Casimir bounds for Ni₆Mn₃ as an open chain of 9

Sites 1, 5, 9 are Mn²⁺ (s = 5/2); sites 2, 3, 4, 6, 7, 8 are Ni²⁺ (s = 1). H = Σ J Sᵢ·Sⱼ over 8 bonds (model values, cm⁻¹):
J = 20 on 2–3, 3–4, 6–7, 7–8
J = 12 on 1–2, 4–5, 5–6, 8–9
Bound E₀, the lowest of its 157,464 energies, by splitting H into solvable pieces.

Bounds, including those in the coupled state's steps, are rounded outwards (lower ones down, upper ones up). Gaps, the slack and its shares come from the printed numbers.

If H is a sum of pieces, E₀ is at least the sum of their lowest eigenvalues. S(A) sums the spins on the sites A, so S(A)² = Σ s(s+1) + 2Σ Sᵢ·Sⱼ. Two such spins of sizes a and b, coupled to c (written a ⊗ b → c), have S(A)·S(B) = [c(c+1) − a(a+1) − b(b+1)]/2. Images are under (1 9)(2 8)(3 7)(4 6).

Minimizing each bond, E₀ ≥ −4×12×1×(5/2 + 1) − 4×20×1×(1 + 1) = −328. That would need S₂·S(1,3) = −3.5 − 2 = −5.5, below its minimum −4.5.

A star is a site with some of its neighbours. A linear program shares the couplings among stars:
  12 S₂·S(1,3) ≥ −12×1×(7/2 + 1) = −54; likewise S₈·S(7,9)
  8 S₃·S(2,4) ≥ −8×1×(2 + 1) = −24; likewise S₇·S(6,8)
  12 S₄·S(3,5) ≥ −12×1×(7/2 + 1) = −54; likewise S₆·S(5,7)
Pairs in several pieces get their full J: 12 + 8 = 20 on 2–3, 3–4 (and pairs equivalent by symmetry). So E₀ ≥ −2×54 − 2×24 − 2×54 = −264.

Any state's mean energy bounds E₀ from above. A collinear state with 2, 4, 6, 8 down satisfies every bond and gives −4×30 − 4×20 = −200. In a coupled state Sᵢ acts as gᵢS(A) (projection theorem), with g = 1 at first. Joining A to B adds the energy K times the product S(A)·S(B), where K = Σ J gᵢgⱼ over the bonds between them:
  Align S(1,3) to 7/2: g = 2/7 for s = 1 and 5/7 for s = 5/2.
  Align S(7,9) to 7/2: g = 2/7 for s = 1 and 5/7 for s = 5/2.
  S(7,9) with S₈, 7/2 ⊗ 1 → 5/2: product (8.75 − 15.75 − 2)/2 = −4.5, K = 20×(2/7) + 12×(5/7) = 100/7, energy −450/7; g scales by (15.75 − 4.5)/8.75 = 9/7 and −2/7.
  S₅ with S(7,8,9), 5/2 ⊗ 5/2 → 5: product (30 − 8.75 − 8.75)/2 = 6.25, K = 0, energy 0; g scales by 1/2 and 1/2.
  S(1,3) with S₂, 7/2 ⊗ 1 → 5/2: product (8.75 − 15.75 − 2)/2 = −4.5, K = 12×(5/7) + 20×(2/7) = 100/7, energy −450/7; g scales by (15.75 − 4.5)/8.75 = 9/7 and −2/7.
  S(5,7,8,9) with S₆, 5 ⊗ 1 → 4: product (20 − 30 − 2)/2 = −6, K = 12×(1/2) + 20×(9/49) = 474/49, energy −2844/49; g scales by (30 − 6)/20 = 6/5 and −1/5.
  S(1,2,3) with S(5…9), 5/2 ⊗ 4 → 13/2: product (48.75 − 8.75 − 20)/2 = 10, K = 0, energy 0; g scales by (8.75 + 10)/48.75 = 5/13 and 8/13.
  S(1,2,3,5…9) with S₄, 13/2 ⊗ 1 → 11/2: product (35.75 − 48.75 − 2)/2 = −7.5, K = 20×(90/637) + 12×(24/65) > 7.256, energy < −54.42.
So E₀ ≤ −2×450/7 − 2844/49 − 54.42 < −241.03, with S = 11/2.

method | certified E₀ | relative gap to −252.85
8 bonds | ≥ −328.00 | 30%
+ 7 stars | ≥ −264.00 | 4.4%
+ mixtures of S(A)², S(B)², S(A)·S(B) (0.6 s) | ≥ −264.00 | 4.4%
SDP, ⟨O†O⟩ ≥ 0 for O linear in the spins (20 moments, <0.1 s) | ≥ −360.80 | 43%
SDP, O quadratic (366 moments, 0.3 s) | ≥ −254.11 | 0.50%
collinear | ≤ −200.00 | 21%
coupled | ≤ −241.03 | 4.7%
matrix-product state (55 multiplets kept, S = 11/2, 1 s) | ≤ −252.85 | 0

Uncertified ⟨Sᵢ·Sⱼ⟩, averaged over images, in the matrix-product state (coupled state in brackets): −3.11 (−3.21) on 1–2, −1.31 (−1.29) on 2–3, −1.33 (−1.08) on 3–4, −3.04 (−2.88) on 4–5. The last split's slack, −252.85 + 264 = 11.15, divides among its pieces by how far their means in that state (from unrounded correlations) exceed their minima:
piece | mean | minimum | share with images
8 S₃·S(2,4) | −21.06 | −24 | 53%
12 S₄·S(3,5) | −52.4 | −54 | 29%
12 S₂·S(1,3) | −52.96 | −54 | 19%
Rounding makes the shares total 101%.